Barta's bound for the XXZ model on a 19-site fragment of the honeycomb lattice

For 19 spins 1/2, H = Σ (SᵢˣSⱼˣ + SᵢʸSⱼʸ + 2 SᵢᶻSⱼᶻ) over 21 bonds: 1–3, 2–3, 2–6, 3–7, 4–5, 4–8, 6–9, 7–8, 7–10, 8–11, 9–10, 9–12, 10–13, 11–14, 12–15, 13–14, 13–16, 14–17, 15–16, 16–19, 17–18. Bound the lowest energy E with total Sᶻ = 1/2, and the step from E to the lowest energy with Sᶻ = 3/2.

Bounds are rounded outwards (lower ones down, upper ones up) unless marked “about”, and the stars' minima are rounded down. Errors and the step's range come from the printed bounds.

Rotating the sublattice {3,5,6,8,10,12,14,16,18} by π about z (Marshall) makes every exchange element −1/2, so E ≥ min Hψ/ψ for any ψ > 0 on the 92,378 configurations with 9 spins down. If a counts antiparallel bonds, ψ = 1 has Hψ/ψ = 10.5 − 1.5a. As a is at most 21 and averages 21×2×9×10/(19×18) = 210/19, −21 ≤ E ≤ −6.078.

Take ψ = tᵃ with t = 1.55. Exchanging an antiparallel bond's spins adds −½t^(the change in a) to the diagonal energy. The worst configuration at each a:
a | configurations | down spins of the worst | Hψ/ψ
21 | 1 | {3,5,6,8,10,12,14,16,18} | −10.5 − ½(2t⁻¹ + 4t⁻² + 8t⁻³ + 7t⁻⁴) ≥ −13.659
20 | 4 | {3,5,6,8,10,12,14,16,17} | −9.5 − ½(t + 2t⁻¹ + 5t⁻² + 6t⁻³ + 6t⁻⁴) ≥ −13.287
19 | 24 | {2,3,5,8,10,12,14,16,18} | −8.5 − ½(t² + 1 + 3t⁻¹ + 4t⁻² + 5t⁻³ + 5t⁻⁴) ≥ −13.106
18 | 121 | {3,5,6,8,10,11,12,16,18} | −7.5 − ½(t³ + t + 2t⁻¹ + 7t⁻² + 4t⁻³ + 3t⁻⁴) ≥ −13.036
17 | 456 | {3,5,6,7,8,12,14,16,18} | −6.5 − ½(t⁴ + 1 + 7t⁻¹ + 5t⁻² + 3t⁻³) ≥ −13.588
16 | 1362 | {3,5,6,7,8,12,14,16,17} | −5.5 − ½(t⁴ + t + 2 + 7t⁻¹ + 4t⁻² + t⁻³) ≥ −13.386
15 | 3533 | {2,3,5,8,12,13,14,16,18} | −4.5 − ½(t⁴ + t² + t + 3 + 5t⁻¹ + 2t⁻² + 2t⁻³) ≥ −13.160
14 | 7154 | {1,2,4,9,10,11,13,16,18} | −3.5 − ½(t⁴ + t² + 3t + 2 + 6t⁻¹ + t⁻²) ≥ −13.056
13 | 11,350 | {1,4,6,9,10,11,13,16,17} | −2.5 − ½(t⁴ + t³ + 2t² + t + 2 + 4t⁻¹ + 2t⁻³) ≥ −12.985
12 | 14,934 | {1,4,6,8,9,11,12,16,17} | −1.5 − ½(2t⁴ + 2t² + 2t + 2 + 2t⁻¹ + t⁻² + t⁻³) ≥ −13.213
11 | 16,057 | {1,4,6,8,9,11,12,16,18} | −0.5 − ½(2t⁴ + t³ + 2t² + 2t + 2 + t⁻² + t⁻³) ≥ −13.429
10 | 14,522 | {2,3,5,7,10,12,13,14,17} | 0.5 − ½(2t⁴ + t³ + 3t² + 2t + 1 + t⁻¹) ≥ −13.111
9 | 11,050 | {2,3,5,7,10,13,15,16,18} | 1.5 − ½(3t⁴ + 4t² + 2t) ≥ −13.514
8 | 6922 | {2,4,6,8,11,13,14,15,16} | 2.5 − ½(2t⁴ + 3t³ + 2t² + t) ≥ −12.036
7 | 3307 | {2,4,5,6,9,10,13,14,17} | 3.5 − ½(2t⁴ + 4t³ + t) ≥ −10.495
6 | 1181 | {1,3,7,9,10,12,15,17,18} | 4.5 − ½(2t⁴ + 4t³) ≥ −8.720
5 | 329 | {1,2,3,7,10,13,14,17,18} | 5.5 − ½(3t⁴ + t³ + t²) ≥ −6.222
4 | 66 | {1…6,9,12,15} | 6.5 − ½(2t⁴ + 2t³) ≥ −2.996
3 | 5 | {1,2,3,6,9,12,15,16,19} | 7.5 − ½(3t⁴) ≥ −1.159
So E ≥ −13.659. Raising t worsens the row a = 17, and lowering it a = 21. Numerically, those values of a hold 9.5% and 40% of the true state's weight.

For comparison, a star of d bonds with Sᶻ = m has its lowest level at −Δ/4 − ½√((d+1)²/4 + (Δ² − 1)m²) if |m| ≤ (d − 1)/2, where Δ = 2 is the zz coupling. Its polarized states, at Δd/4, lie higher. H is the sum of the stars of 1, 2 and 3 bonds around {3,5,6,8,10,12,14,16,18}, with the minima −0.5 − 2/4, −0.5 − ½√(1.5² + 3×0.5²) and −0.5 − ½√(2² + 3×1²), so E ≥ −2×1 − 2×1.367 − 5×1.823 = −13.849.

The eigenvector certifies −12.46250 ≤ E ≤ −12.46249. Barta's and Rayleigh's bounds, each optimized, with parameters counted after symmetry and errors relative to that upper end:
  tᵃ (1 parameter, 0.1 s): −13.637 (9.4%) and −11.387 (8.6%)
  a factor per bond and site (21 parameters, 0.6 s): −13.082 (5.0%) and −12.131 (2.7%)
  + pairs at distance 2 (38 parameters, 2 s): −12.902 (3.5%) and −12.355 (0.86%)
  + all pairs (90 parameters, 13 s): −12.688 (1.8%) and −12.419 (0.35%)
Rayleigh's best t is about 2.356, and at its unrounded value Barta's bound is about −58.2.

With 8 spins down, such functions give [−11.768, −11.396]. So by them alone the step lies between −11.768 + 12.419 = 0.651 and −11.396 + 12.688 = 1.292. That sector's eigenvector certifies [−11.46241, −11.46240], and the two eigenvectors narrow the difference to [1.00008, 1.0001].